Lower bounds from smaller clusters, for charges (−3, +4, +3, −3) of masses (3, 2, 1, 1)

Four point charges move in continuous three-dimensional space, with H = Σ pᵢ²/2mᵢ + Σᵢ<ⱼ qᵢqⱼ/rᵢⱼ and ħ = 1. Particles 1 to 4 have charges −3, +4, +3, −3 and masses 3, 2, 1, 1. E is the bottom of the spectrum, at zero total momentum. Labels such as 12 name groups of particles. Bound E by splitting H.

Bounds are rounded outwards (lower ones down, upper ones up). Gaps, and percentages of them, come from the printed numbers.

If H is split into pieces, E is at least the sum of their ground energies. An attraction −g/r with kinetic energy νk²/2, where the momentum k is conjugate to the separation, has the ground energy −g²/(2ν). An isolated pair has ν = 1/mᵢ + 1/mⱼ:
attracting pairs | g | ν | energy alone
12 | 12 | 5/6 | −86.4
13 | 9 | 4/3 | −30.38
24 | 12 | 1.5 | −48
34 | 9 | 2 | −20.25

Drop the repulsions (14, 23) and divide each particle's kinetic energy equally among its attractions. Rounded down, the pairs get ν₁₂ = 5/12; ν₁₃ = 2/3; ν₂₄ = 0.75; ν₃₄ = 1, so E ≥ −½[144/(5/12) + 81/(2/3) + 144/0.75 + 81/1] = −370.05. Better, particle 1 gives 0.93 to 12 and 0.07 to 13; 2 gives all to 12; 3 gives 0.58 to 13 and 0.42 to 34; 4 gives 0.81 to 24 and 0.19 to 34. Then ν₁₂ = ν₂₄ = 0.81; ν₁₃ = 0.6033; ν₃₄ = 0.61, and E ≥ −½[2 × 144/0.81 + 81/0.6033 + 81/0.61] ≥ −311.31.

At zero total momentum p₁ can be eliminated, and any combination Σcₙpₙ with cⱼ − cᵢ = 1 (and c₁ = 0) is conjugate to the separation of i and j. A semidefinite program picks
k₁₂ = p₂ + 0.36p₃ + 0.57p₄, ν₁₂ = 0.764
k₁₃ = 0.14p₂ + p₃ + 0.3p₄, ν₁₃ = 0.908
k₂₄ = −0.19p₂ + 0.18p₃ + 0.81p₄, ν₂₄ = 1.145
k₃₄ = 0.06p₂ − 0.52p₃ + 0.48p₄, ν₃₄ = 1.055
To three decimals, Σνk² is 0.827p₂² + 1.329p₃² + 1.324p₄² + 0.66p₂·p₃ + 0.656p₂·p₄ + 0.666p₃·p₄, and twice the kinetic energy is 0.833p₂² + 1.333p₃² + 1.333p₄² + 0.667p₂·p₃ + 0.667p₂·p₄ + 0.667p₃·p₄. Unrounded, the latter minus the former is positive semidefinite. So E ≥ −½[144/0.764 + 81/0.908 + 144/1.145 + 81/1.055] ≥ −240.12.

A triple can also keep part of a repulsion. Each takes a positive part of the kinetic form, which fixes its three ν (rounded here, with their shares of the isolated values; the rest of each is spent in triples that lack that pair). Its energy is at least inf (hφ)/φ for its Hamiltonian h and any φ > 0 (Barta). Here log φ is a polynomial of 255 terms in compactified distances, and Bernstein expansions verify the infimum. With optimized shares:
123: potential −5.52/r₁₂ − 8.64/r₁₃ + 7.92/r₂₃, with ν₁₂ = 0.3796 (46%), ν₁₃ = 0.8998 (67%), ν₂₃ = 0.4240 (28%). Its pair 13 alone would have −41.48, and the triple is above −41.838.
124: potential −6.48/r₁₂ − 8.64/r₂₄ + 8.73/r₁₄, with ν₁₂ = 0.4522 (54%), ν₂₄ = 0.7974 (53%), ν₁₄ = 0.2054 (15%). Its pair 24 alone would have −46.81, and the triple is above −47.309.
134: potential −0.36/r₁₃ − 0.9/r₃₄ + 0.27/r₁₄, with ν₁₃ = 0.1097 (8.2%), ν₃₄ = 0.1955 (9.8%), ν₁₄ = 0.0193 (1.4%). Its pair 34 alone would have −2.072, and the triple is above −2.385.
234: potential −3.36/r₂₄ − 8.1/r₃₄ + 4.08/r₂₃, with ν₂₄ = 0.6114 (41%), ν₃₄ = 1.6192 (81%), ν₂₃ = 0.2934 (20%). Its pair 34 alone would have −20.26, and the triple is above −20.407.
So E ≥ −41.838 − 47.309 − 2.385 − 20.407 ≥ −111.94.

From above, 200 correlated Gaussians give E ≤ −106.65, in ball arithmetic. Relative to that energy:
pieces | E ≥ | gap | seconds
pairs, equal shares | −370.05 | 247% | –
pairs, tuned shares | −311.31 | 192% | –
pairs, mixed momenta | −240.12 | 125% | 0.03
triples | −111.94 | 5.0% | 110
Thus −111.94 ≤ E ≤ −106.65, from the row for triples. Triples close 96% of the gap that pairs leave.

The rest is uncertified. The triples' own trial energies add up to −110.92, so up to about 19% of their gap comes from bounding them, and the rest from the splitting. With the repulsions dropped, the best triples would give about −234. In the Gaussian state the repulsion is 5.80 (14) and 7.02 (23), or 9.6% of the pairs' gap of 133.47. Each triple's mean in that state exceeds its bound. The last column is the loss, relative to |E|, of the best splitting without that triple and its copies.
triple | mean | excess, over all copies | loss without it
123 | −39.053 | 2.785 | 24%
124 | −45.932 | 1.377 | 34%
134 | −2.075 | 0.310 | under 0.5%
234 | −19.594 | 0.813 | 13%

The relaxations' optimal ⟨1/r⟩, beside the Gaussian state's:
pairs | coupling | pairs' optimum | triples' optimum | Gaussians
12 | −12 | 15.7 | 13 | 14.4
13 | −9 | 9.91 | 3.9 | 0.599
14 | +9 | dropped | 2.9 | 0.644
23 | +12 | dropped | 2.6 | 0.585
24 | −12 | 10.5 | 4.4 | 0.675
34 | −9 | 8.53 | 4.5 | 4.47